⁸Li in Elliott's model with Majorana exchange, spin–orbit coupling and pairing: Casimir bounds

⁸Li is modelled as one proton and three neutrons in the p shell, a finite basis of three oscillator orbitals, outside ⁴He. In MeV,
H = −0.2 Q·Q − 0.5 M − Σl·s − 0.4 P,
where Q = Σ √(16π/5) r²Y₂ is Elliott's quadrupole operator within the shell (oscillator length 1), M sums the exchange of positions over all pairs, Σl·s is the spin–orbit coupling, and P is isovector pairing, which has the eigenvalue 3 on one fully coherent L = S = 0 pair. Bound the ground-state energy E.

Bounds are rounded outwards (lower ones down, upper ones up). Gaps come from the printed numbers.

E is at least the sum of the terms' separate minima, which group theory bounds. Q·Q = 4C − 3L(L + 1) ≤ 4C, with the SU(3) Casimir C = λ² + μ² + λμ + 3λ + 3μ. The orbital symmetry is a Young diagram of 4 boxes, with at most four columns (for the four spin–isospin states), the first two holding at least 3. Its greatest C comes from giving its rows to orbitals (n_z, n_x, n_y) in an extreme order, with λ = Σ(n_z − n_x) and μ = Σ(n_x − n_y). For [3 1],
3·(1,0,0) + (0,1,0) = (3, 1, 0), so (λ, μ) = (2, 1) and C = 16.
M is fixed by the diagram, as pairs in a row minus pairs in a column: 3 − 1 = 2.
The three diagrams are:
diagram | quanta | (λ, μ) | C | M | −0.8 C − 0.5 M
[3 1] | (3, 1, 0) | (2, 1) | 16 | 2 | −13.8
[2 2] | 2·(1,0,0) + 2·(0,1,0) = (2, 2, 0) | (0, 2) | 10 | 0 | −8
[2 1 1] | 2·(1,0,0) + (0,1,0) + (0,0,1) = (2, 1, 1) | (1, 0) | 4 | −2 | −2.2

Next, l·s is 1/2 in p3/2 and −1 in p1/2. Filling in that order with protons and with neutrons, Σl·s ≤ [1·(1/2)] + [3·(1/2)] = 2. The SO(5) quasi-spin Casimir gives P = (4 − v)(14 − v)/8 + [t(t + 1) − T(T + 1)]/2, when v nucleons of isospin t are unpaired. For T ≥ 1, its greatest values are 4 at (v, t, T) = (0, 0, 2), 3 at (2, 1, 1), 2 at (2, 0, 1), 1 at (2, 1, 2) and 0 at (4, 1, 1). Together, E ≥ −13.8 − 1·2 − 0.4·4 = −17.4 MeV.

The density-matrix conditions DQG (⟨O†O⟩ ≥ 0 for O quadratic in the nucleon operators) and T1, T2 (⟨O†O + OO†⟩ ≥ 0 for cubic O), averaged over isospin with ⟨T²⟩ ≥ 2, treat the terms together. The caps Q·Q ≤ 64, M ≤ 2, Σl·s ≤ 2 and P ≤ 4 can be added to them. Gaps to the best upper bound are shares of the quadrupole energy's cap, 12.8 MeV, and the relaxations' means are uncertified.
method | bound | gap | ⟨Q·Q⟩ | ⟨M⟩ | ⟨Σl·s⟩ | ⟨P⟩ | time
separate minima | ≥ −17.40 | 25% | – | – | – | – | –
DQG | ≥ −22.38 | 64% | 87.03 | 3.93 | 0.63 | 5.92 | 30 ms
DQG, caps | ≥ −16.80 | 20% | 61.91 | 2.00 | 1.81 | 4.00 | 30 ms
DQG, T1, T2 | ≥ −21.97 | 60% | 87.08 | 3.93 | 0.47 | 5.27 | 70 ms
DQG, T1, T2, caps | ≥ −16.77 | 20% | 61.84 | 2.00 | 1.80 | 4.00 | 70 ms
Hartree–Fock | ≤ −11.59 | – | 44.92 | 1.91 | 1.06 | 1.49 | 0.1 s
diagonalization | ≤ −14.25 | – | 56.76 | 1.95 | 0.89 | 2.60 | 7 ms

The DQG optimum exceeds Q·Q's cap by 23.03, M's cap by 1.93 and P's cap by 1.92. Adding one cap alone raises its bound to −17.91 for Q·Q, −17.28 for M and −21.55 for P, and the other changes nothing to these digits. With T1 and T2, the optimum exceeds Q·Q's cap by 23.08, M's cap by 1.93 and P's cap by 1.27. Bounding only the mean of T² admits states of lower isospin, for which these caps needn't hold. In the best trial state, the terms fall short of their caps by 0.2·(64 − 56.76) ≈ 1.45 MeV (Q·Q), 0.5·(2 − 1.95) ≈ 0.03 MeV (M), 1·(2 − 0.89) ≈ 1.11 MeV (Σl·s) and 0.4·(4 − 2.60) ≈ 0.56 MeV (P). In all, −16.77 ≤ E ≤ −14.25 MeV, with the lower bound from the row for DQG, T1, T2 and caps, whose own certificate isn't printed. Any other diagram raises the separate minima by at least 5.8, and E is at most 3.15 above them, so the ground state has weight at least 1 − 3.15/5.8 ≥ 0.45 in [3 1].